LiHe₂⁶⁺ as an isosceles triangle with an apex of 90°: a lower bound from the local energy of a combination of Slater functions

An electron moves around these fixed nuclei, with positions (x, y, z) in bohr:
  1: charge 3 at (−0.32, 0, 0)
  2: charge 2 at (0.53, 0.85, 0)
  3: charge 2 at (0.53, −0.85, 0)
E is the ground-state energy. In atomic units, without the constant repulsion between the nuclei, H = −∇²/2 + V, where V is the sum over the nuclei of −(charge)/(distance from the nucleus). Write Δ for ∇².
A variational calculation with many Gaussians gives E ≈ −7.961 (computed). The task is to prove a lower bound without a basis set.

Terms that are alike share a coefficient, and are written as sums:
  Σ is over all the nuclei
  Σ_A is over nucleus 1
  Σ_B is over nuclei 2 and 3
  Σ_K is over the pairs (1, 2) and (1, 3), 1.2 apart
  Σ_L is over the pair (2, 3), 1.7 apart
Inside a sum, a is the electron's distance from the first nucleus and b from the second. So |∇a| = 1 and Δa = 2/a, and c = ∇a·∇b is the cosine of the angle between the directions to the two nuclei. Also r² = x² + y² + z².

For a positive function P, which may have cusps but no kink across a surface, the local energy of φ = P is
  W = Hφ/φ = V − ΔP/(2P).
For any state ψ, integration by parts gives ⟨ψ|H − W|ψ⟩ = ∫|∇ψ − ψ∇φ/φ|²/2 ≥ 0, so E ≥ inf W (Barta's inequality). If P is a linear combination of fixed functions, W ≥ a given bound is one linear constraint on the coefficients for each point, so the best bound comes from linear programs, and needs no integrals. Only a few constraints are active. Adding a multiple of f to P changes W at the rate ((V − W)f − Δf/2)/P. The sum of these rates, weighted by the active constraints' Lagrange multipliers, is the rate at which the best bound starts to change, so it gives the coefficient's sign. The exception is an f that outgrows P far away, as a negative coefficient would then make P negative. Limits are for ε → 0⁺. Where W diverges, the constraint is that its leading coefficient is not negative, and the rates are those of that coefficient. The rates use the printed coefficients. Multipliers and optimized values are only computed. The multipliers add up to 1, apart from those where W diverges, and negligible ones are left out. “Proved” means that P > 0 and W ≥ the bound were verified for all configurations by interval arithmetic on boxes, with 1/r as a coordinate far away, and with each pole bounded through its coefficient. Proved bounds are rounded down, and the gaps and their percentages come from the bounds and E as printed.

Far away, W tends to −k²/2 if P falls off as exp(−kr), so the bound can only approach E if k ≤ √(−2E) ≈ 3.99. Start with equal orbitals on all the nuclei, P = Σ(exp(−3.4a)). At a nucleus, W has a pole with coefficient 3.4/P minus the charge. For one nucleus of each kind:
  nucleus 1: P ≈ 1.034, coefficient 0.288
  nucleus 2: P ≈ 1.020, coefficient 1.333
No pole is negative, and E ≥ −10.5 is proved, which leaves a gap of 2.5 to the computed E. W is lowest at (0.27, 0, 0), 0.59 from nucleus 1, which is constraint (1).

Each new term comes from a scan of simple ones, with exponents and constants sized from the variational calculation. Every candidate in turn is added, with all the coefficients roughly optimized, and is set aside if that fails or makes them very large. One of the rest is picked by how close its bound comes to the computed E, with a penalty for a long formula. The other candidates shown are sampled afterwards, favouring those that gain, but leaving out any that beat it or nearly tie. Pairs of the candidates shown are tried too, though some may be skipped. A pair is kept only if it looks clearly better than those tried that include the term picked and have no tiny coefficient. The search also tries dropping a term that it added earlier. These tries are reported only when they are adopted.

Round 1. About 80 candidates are tried for a term βf, including these:
  f = Σ_L((a² − b²) exp(−6a) + (b² − a²) exp(−6b)), Δf = Σ_L((−36a + 12b²/a + 36a² − 36b² + 24bc) exp(−6a) + (12a²/b − 36b − 36a² + 24ac + 36b²) exp(−6b)).
  f = Σ_A(exp(−3.4a)), Δf = Σ_A((11.56 − 6.8/a) exp(−3.4a)).
  f = Σ_K(exp(−1.7a − 1.7b)), Δf = Σ_K((−3.4/a − 3.4/b + 5.78(1 + c)) exp(−1.7a − 1.7b)).
  f = Σ_B(a² exp(−10a)), Δf = Σ_B((6 − 60a + 100a²) exp(−10a)).
  f = x² exp(−6√(0.2 + r²)), Δf = (2 + 36r²x²/(0.2 + r²) + 6r²x²/((0.2 + r²)√(0.2 + r²)) − 42x²/√(0.2 + r²)) exp(−6√(0.2 + r²)).
  f = Σ_K(exp(−1.7a − 3.4b)), Δf = Σ_K((−3.4/a − 6.8/b + 2.89(5 + 4c)) exp(−1.7a − 3.4b)).
  f = Σ_K(a² exp(−3.4b)), Δf = Σ_K((6 − 6.8a²/b + 11.56a² − 13.6ac) exp(−3.4b)). It outgrows P far away, so β ≥ 0.
With all the coefficients optimized again:
  f | rate at (1) | best β | bound
  Σ_L((a² − b²) exp(−6a) + (b² − a²) exp(−6b)) | 0.81 | 0.12 | −10.32
  Σ_A(exp(−3.4a)) | 0.47 | 1.8 | −10.12
  Σ_K(exp(−1.7a − 1.7b)) | 2.5 | 0.88 | −9.08
  Σ_B(a² exp(−10a)) | −0.018 | −20 | −10.08
  x² exp(−6√(0.2 + r²)) | 0.29 | 0.31 | −10.36
  Σ_K(exp(−1.7a − 3.4b)) | 0.31 | 3.4 | −9.86
  Σ_K(a² exp(−3.4b)) | −1.9 | no gain (meaning under about 1% of what is left to gain)
Keep Σ_K(exp(−1.7a − 1.7b)), so that P = Σ(exp(−3.4a)) + β Σ_K(exp(−1.7a − 1.7b)).
With β = 0.88, E ≥ −9.09 is proved, which leaves a gap of 1.1.
At the optimum, the active constraints are:
  (1) (−0.03, 0, 0), 0.29 from nucleus 1: multiplier 1
  (2) (ε − 0.32, 0, 0), on nucleus 1: the coefficient of 1/ε in W, multiplier 1.3

Round 2. About 80 candidates are tried for a term γf, including these:
  f = Σ_B(exp(−3.4a)), Δf = Σ_B((11.56 − 6.8/a) exp(−3.4a)).
  f = Σ_B(a exp(−6a)), Δf = Σ_B((2/a − 24 + 36a) exp(−6a)).
  f = Σ_A(a exp(−3.4a)), Δf = Σ_A((2/a − 13.6 + 11.56a) exp(−3.4a)). It outgrows P far away, so γ ≥ 0.
  f = Σ_K((a − b) exp(−3.4a)), Δf = Σ_K((2/a − 2/b − 13.6 + 6.8b/a + 11.56a − 11.56b + 6.8c) exp(−3.4a)).
With all the coefficients optimized again:
  f | rates at (1), (2) | weighted sum | best γ | bound
  Σ_B(exp(−3.4a)) | −0.77, −0.080 | −0.87 | −0.94 | −8.31
  Σ_B(a exp(−6a)) | −0.089, −0.0042 | −0.094 | −3.0 | −8.83
  Σ_A(a exp(−3.4a)) | 0.10, −0.79 | −0.93 | no gain
  Σ_K((a − b) exp(−3.4a)) | 2.69, −2.34 | −0.35 | no gain
Keep Σ_B(exp(−3.4a)), so that P = Σ(exp(−3.4a)) + β Σ_K(exp(−1.7a − 1.7b)) + γ Σ_B(exp(−3.4a)).
With γ = −0.94 and β = 0.9, E ≥ −8.32 is proved, which leaves a gap of 0.36.
At the optimum, the active constraints are:
  (1) (−0.1, 0, 0.25), 0.33 from nucleus 1: multiplier 1
  (2) (0.53 + ε, 0.85, 0), on nucleus 2: the coefficient of 1/ε in W, multiplier 0.1

Round 3. So far k = 3.4. Try other values in P = Σ(exp(−ka)) + β Σ_K(exp(−0.5ka − 0.5kb)) + γ Σ_B(exp(−ka)), optimizing the coefficients for each:
  k = 2.8: −11.65
  k = 3.1: −9.02
  k = 3.4: −8.31
  k = 3.7: −8.60
  k = 3.9: −9.01
So k stays at 3.4.

Round 4. About 80 candidates are tried for a term δf, including these:
  f = Σ_L(exp(−0.68a − 2.72b) + exp(−2.72a − 0.68b)), Δf = Σ_L((−1.36/a − 5.44/b + 0.4624(17 + 8c)) exp(−0.68a − 2.72b) + (−5.44/a − 1.36/b + 0.4624(17 + 8c)) exp(−2.72a − 0.68b)).
  f = Σ_L((a + b)² exp(−1.7a − 1.7b)), Δf = Σ_L((4(a + b)/a − 3.4(a + b)²/a + 4(a + b)/b − 3.4(a + b)²/b + 4(1 + c) − 13.6(1 + c)(a + b) + 5.78(1 + c)(a + b)²) exp(−1.7a − 1.7b)). It outgrows P far away, so δ ≥ 0.
  f = y² exp(−3.4√(0.5 + r²))/(0.5 + r²), Δf = (2/(0.5 + r²) − 23.8y²/((0.5 + r²)√(0.5 + r²)) − 14y²/(0.5 + r²)² + 11.56r²y²/(0.5 + r²)² + 17r²y²/((0.5 + r²)²√(0.5 + r²)) + 8r²y²/(0.5 + r²)³) exp(−3.4√(0.5 + r²)).
  f = Σ_K((a − b) exp(−3.4a)).
With all the coefficients optimized again:
  f | rates at (1), (2) | weighted sum | best δ | bound
  Σ_L(exp(−0.68a − 2.72b) + exp(−2.72a − 0.68b)) | −0.49, 1.1 | −0.38 | −0.027 | −8.31
  Σ_L((a + b)² exp(−1.7a − 1.7b)) | −0.74, −1.2 | −0.86 | no gain
  y² exp(−3.4√(0.5 + r²))/(0.5 + r²) | −0.27, −0.075 | −0.28 | −0.61 | −8.18
  Σ_K((a − b) exp(−3.4a)) | 2.6, −0.035 | 2.6 | 0.027 | −8.25
Keep y² exp(−3.4√(0.5 + r²))/(0.5 + r²), so that P = Σ(exp(−3.4a)) + β Σ_K(exp(−1.7a − 1.7b)) + γ Σ_B(exp(−3.4a)) + δy² exp(−3.4√(0.5 + r²))/(0.5 + r²).
With δ = −0.6, γ = −0.94 and β = 0.9, E ≥ −8.19 is proved, which leaves a gap of 0.23.

Round 5. About 70 candidates are tried for a term ηf, including these:
  f = Σ_B(a² exp(−3.4a)), Δf = Σ_B((6 − 20.4a + 11.56a²) exp(−3.4a)). It outgrows P far away, so η ≥ 0.
  f = Σ_K((a − b) exp(−3.4a)).
  f = Σ_K(ab exp(−5a − 5b)), Δf = Σ_K((2a/b + 2b/a − 10a(2 + c) − 10b(2 + c) + 2c + 50ab(1 + c)) exp(−5a − 5b)).
  f = Σ_K(a exp(−3.4b)), Δf = Σ_K((2/a − 6.8a/b + 11.56a − 6.8c) exp(−3.4b)). It outgrows P far away, so η ≥ 0.
  f = Σ_A(exp(−6a)), Δf = Σ_A((36 − 12/a) exp(−6a)).
With all the coefficients optimized again:
  f | best η | bound
  Σ_B(a² exp(−3.4a)) | no gain
  Σ_K((a − b) exp(−3.4a)) | 0.032 | −8.122
  Σ_K(ab exp(−5a − 5b)) | 7.7 | −8.168
  Σ_K(a exp(−3.4b)) | 0.066 | −8.168
  Σ_A(exp(−6a)) | −0.039 | −8.135
Keep Σ_K((a − b) exp(−3.4a)), so that P = Σ(exp(−3.4a)) + β Σ_K(exp(−1.7a − 1.7b)) + γ Σ_B(exp(−3.4a)) + δy² exp(−3.4√(0.5 + r²))/(0.5 + r²) + η Σ_K((a − b) exp(−3.4a)).
With η = 0.03, δ = −0.5, γ = −0.95 and β = 0.75, E ≥ −8.127 is proved, which leaves a gap of 0.17.

In all, P = Σ(exp(−3.4a)) + 0.75 Σ_K(exp(−1.7a − 1.7b)) − 0.95 Σ_B(exp(−3.4a)) − 0.5y² exp(−3.4√(0.5 + r²))/(0.5 + r²) + 0.03 Σ_K((a − b) exp(−3.4a))
gives E ≥ −8.127. The gap is 2.1% of the binding energy, −E.